From D towards DQG, one inequality at a time: OCNO with its O1–C–N–O2 dihedral at 150°, (7e, 5o)

The model geometry is planar Cs, with these bond lengths in Å: C–O1 1.17; C–N 1.24; N–O2 1.24. Angles: O1–C–N 161°, O2–N–C 142°. Dihedral: O1–C–N–O2 180°. From there the two halves turn rigidly about C–N, until the dihedral O1–C–N–O2 is 150°. H is the Coulomb Hamiltonian of 7 electrons in the 5 natural orbitals of a doublet CASSCF/cc-pVDZ solution, with 11 inner orbitals kept full. This finite model is defined by its integrals in double precision, and its lower bounds say nothing about the continuum.

Orbitals (main atomic weights):
1: nonbonding; O2 2p 31%, O2 2s 31%, N 2s 19%
2: π(C–N, N–O2); N 2p 50%, C 2p 27%
3: π(C–O1, N–O2); O1 2p 64%, N 2p 14%
4: π*(N–O2); O2 2p 70%, N 2p 11%
5: π*(C–O1, C–N); C 2p 49%, N 2p 21%

The determinant Φ with occupations |22210⟩ and unpaired spins up lies at −241.9240 hartree. E is H's lowest doublet eigenvalue, in millihartree (mEh) from there, and −E will be called the correlation energy. Starting from the D lower bound, how much does each short violated inequality of type Q or G buy?

Energy bounds are rounded outwards (lower ones down, upper ones up). The gaps and percentages that follow come from the printed numbers.

⟨H⟩ is linear in the one- and two-electron density matrices (the moments), so its minimum under conditions that every state obeys is a lower bound, here certified in interval arithmetic. The minimizing moments are called the optimum. With annihilators a, occupations n = a†a and their total N, ⟨B†B⟩ ≥ 0 for any linear combination B of monomials aa (D), a†a† (Q) or a†a (G). With S_z = S = 1/2, the sum rules are ⟨X(N↑ − 4)⟩ = ⟨X(N↓ − 3)⟩ = ⟨XS₊⟩ = 0 for X = 1 or a†a.

Full CI (40 doublet functions) gives a state Ψ with the leading weights |22210⟩ 0.970, |22111⟩ 0.010, |22012⟩ 0.0098, |20212⟩ 0.0026, |21121⟩ 0.0025, |21211⟩ 0.0023 and occupations 1.999, 1.990, 1.964, 1.003, 0.044. Ψ proves E ≤ −32.3462 and is numerically exact, so a lower bound's gap to that is its own slack. D gives E ≥ −3217.3, a gap of 9846% of the correlation energy, and DQG gives E ≥ −32.3571 (0.034%, in 0.3 s). Each step below finds a few monomials that expose a violation in the last optimum, imposes the condition on all their combinations (a small block of its matrix), and minimizes again. Progress is given as a share of the way from D to DQG. Moments are uncertified, and those of the D optimum include the occupations 2.642, 1.098, 2.735, 0.443, 0.082.

Step 1. The optimum violates G on orbitals 1 [nonbonding] and 3 [π(C–O1, N–O2)]. For B = a†₁↑a₃↓, B†B = (1−n₁↑)n₃↓ = n₃↓ − n₁↑n₃↓ has the rounded mean 0.000 in Ψ, but −2.184 in that optimum. Then E ≥ −3174.8, up by 42.5, and 1.3% of the way.

Step 2. The optimum violates G on orbitals 1 [nonbonding] and 3 [π(C–O1, N–O2)]. For B = a†₃↑a₁↓, B†B = n₁↓(1−n₃↑) = n₁↓ − n₁↓n₃↑ has the mean 0.015 in Ψ, but −1.962 in that optimum. Then E ≥ −3092.5, up by 82.3, and 3.9% of the way.

Step 3. The optimum violates G on orbitals 2 [π(C–N, N–O2)], 3 [π(C–O1, N–O2)] and 4 [π*(N–O2)]. Take B₁ = a†₄↑a₃↑ and B₂ = a†₂↑a₃↑.
rounded mean of | Ψ | after step 2
B₁†B₁ = n₃↑(1−n₄↑) = n₃↑ − n₃↑n₄↑ | 0.009 | −0.065
B₂†B₂ = (1−n₂↑)n₃↑ = n₃↑ − n₂↑n₃↑ | 0.004 | −0.237
B₁†B₂ = −n₃↑a†₂↑a₄↑ | −0.002 | 1.852
The last column's −0.237 for B₂ is already impossible, and the cross term makes it worse. For B = B₁ − B₂, ⟨B†B⟩ = −0.065 − 0.237 − 2×1.852 = −4.006, against 0.017 in Ψ. Then E ≥ −2835.5, up by 257.0, and 12% of the way.

Step 4. The optimum violates G on orbitals 1 [nonbonding] and 3 [π(C–O1, N–O2)]. For B = a†₃↑a₁↑, B†B = n₁↑(1−n₃↑) = n₁↑ − n₁↑n₃↑ has the mean 0.015 in Ψ, but −1.508 in that optimum. Then E ≥ −2642.6, up by 192.9, and 18% of the way.

Step 5. The optimum violates G on orbitals 1 [nonbonding], 2 [π(C–N, N–O2)] and 3 [π(C–O1, N–O2)]. Take B₁ = a†₃↓a₁↑ and B₂ = a†₂↓a₁↑.
rounded mean of | Ψ | after step 4
B₁†B₁ = n₁↑(1−n₃↓) = n₁↑ − n₁↑n₃↓ | 0.021 | −0.302
B₂†B₂ = n₁↑(1−n₂↓) = n₁↑ − n₁↑n₂↓ | 0.007 | −0.391
B₁†B₂ = −n₁↑a†₂↓a₃↓ | 0.001 | 1.250
The last column's −0.391 for B₂ is already impossible, and the cross term makes it worse. For B = B₁ − B₂, ⟨B†B⟩ = −0.302 − 0.391 − 2×1.250 = −3.193, against 0.026 in Ψ. Then E ≥ −2545.7, up by 96.9, and 21% of the way.

Step 6. The optimum violates G on orbitals 1 [nonbonding] and 2 [π(C–N, N–O2)]. For B = a†₂↑a₁↑, B†B = n₁↑(1−n₂↑) = n₁↑ − n₁↑n₂↑ has the mean 0.004 in Ψ, but −0.985 in that optimum. Then E ≥ −2487.2, up by 58.5, and 23% of the way.

Step 7. The optimum violates G on orbitals 1 [nonbonding], 2 [π(C–N, N–O2)] and 3 [π(C–O1, N–O2)]. Take B₁ = a†₃↑a₂↑ and B₂ = a†₁↑a₂↑.
rounded mean of | Ψ | after step 6
B₁†B₁ = n₂↑(1−n₃↑) = n₂↑ − n₂↑n₃↑ | 0.015 | −0.090
B₂†B₂ = (1−n₁↑)n₂↑ = n₂↑ − n₁↑n₂↑ | 0.000 | −0.173
B₁†B₂ = −n₂↑a†₁↑a₃↑ | 0.000 | 1.014
The last column's −0.173 for B₂ is already impossible, and the cross term makes it worse. For B = B₁ − B₂, ⟨B†B⟩ = −0.090 − 0.173 − 2×1.014 = −2.291, against 0.015 in Ψ. Then E ≥ −2444.2, up by 43.0, and 24% of the way.

Step 8. The optimum violates G on orbitals 2 [π(C–N, N–O2)], 3 [π(C–O1, N–O2)] and 4 [π*(N–O2)]. Take B₁ = a†₃↑a₂↑ and B₂ = a†₄↑a₂↑.
rounded mean of | Ψ | after step 7
B₁†B₁ = n₂↑(1−n₃↑) = n₂↑ − n₂↑n₃↑ | 0.015 | 0.237
B₂†B₂ = n₂↑(1−n₄↑) = n₂↑ − n₂↑n₄↑ | 0.009 | −0.264
B₁†B₂ = −n₂↑a†₄↑a₃↑ | 0.004 | 0.908
The last column's −0.264 for B₂ is already impossible, and the cross term makes it worse. For B = B₁ − B₂, ⟨B†B⟩ = 0.237 − 0.264 − 2×0.908 = −1.843, against 0.016 in Ψ. Then E ≥ −2397.3, up by 46.9, and 26% of the way.

Step 9. The optimum violates G on orbitals 1 [nonbonding], 3 [π(C–O1, N–O2)] and 5 [π*(C–O1, C–N)]. Take B₁ = a†₃↓a₁↑ and B₂ = a†₅↓a₁↑.
rounded mean of | Ψ | after step 8
B₁†B₁ = n₁↑(1−n₃↓) = n₁↑ − n₁↑n₃↓ | 0.021 | 0.051
B₂†B₂ = n₁↑(1−n₅↓) = n₁↑ − n₁↑n₅↓ | 0.984 | −0.115
B₁†B₂ = −n₁↑a†₅↓a₃↓ | −0.045 | 0.995
The last column's −0.115 for B₂ is already impossible, and the cross term makes it worse. For B = B₁ − B₂, ⟨B†B⟩ = 0.051 − 0.115 − 2×0.995 = −2.054, against 1.095 in Ψ. Then E ≥ −2344.6, up by 52.7, and 27% of the way.

Step 10. The optimum violates G on orbitals 1 [nonbonding], 2 [π(C–N, N–O2)] and 3 [π(C–O1, N–O2)]. Take B₁ = a†₂↑a₁↑ and B₂ = a†₃↑a₁↑.
rounded mean of | Ψ | after step 9
B₁†B₁ = n₁↑(1−n₂↑) = n₁↑ − n₁↑n₂↑ | 0.004 | 0.000
B₂†B₂ = n₁↑(1−n₃↑) = n₁↑ − n₁↑n₃↑ | 0.015 | 0.000
B₁†B₂ = −n₁↑a†₃↑a₂↑ | −0.001 | 0.768
In the last column B₁ has a mean square of about zero, which by Cauchy–Schwarz leaves no room for such a cross term. For B = B₁ − B₂, ⟨B†B⟩ = 0.000 + 0.000 − 2×0.768 = −1.536, against 0.021 in Ψ. Then E ≥ −2289.7, up by 54.9, and 29% of the way.

Some later steps, taken in the same way:
step | type | the block's lowest eigenvalue | E ≥ | of the way | gap over −E
15 | G | −0.79 | −2078.0 | 36% | 6324%
20 | G | −0.69 | −1936.7 | 40% | 5887%
30 | G | −0.55 | −1724.5 | 47% | 5231%
40 | G | −0.41 | −1470.3 | 55% | 4446%

At step 10, withdrawing the block of step 1, 2, 3, 4, 5, 6, 7, 8, 9 or 10 would cost under 0.1, 21.4, 392.7, under 0.1, 138.4, under 0.1, 4.4, 46.4, 58.6 or 54.9 mEh. After step 40, the whole matrices still have an eigenvalue of −1.2 in Q and −3.4 in G.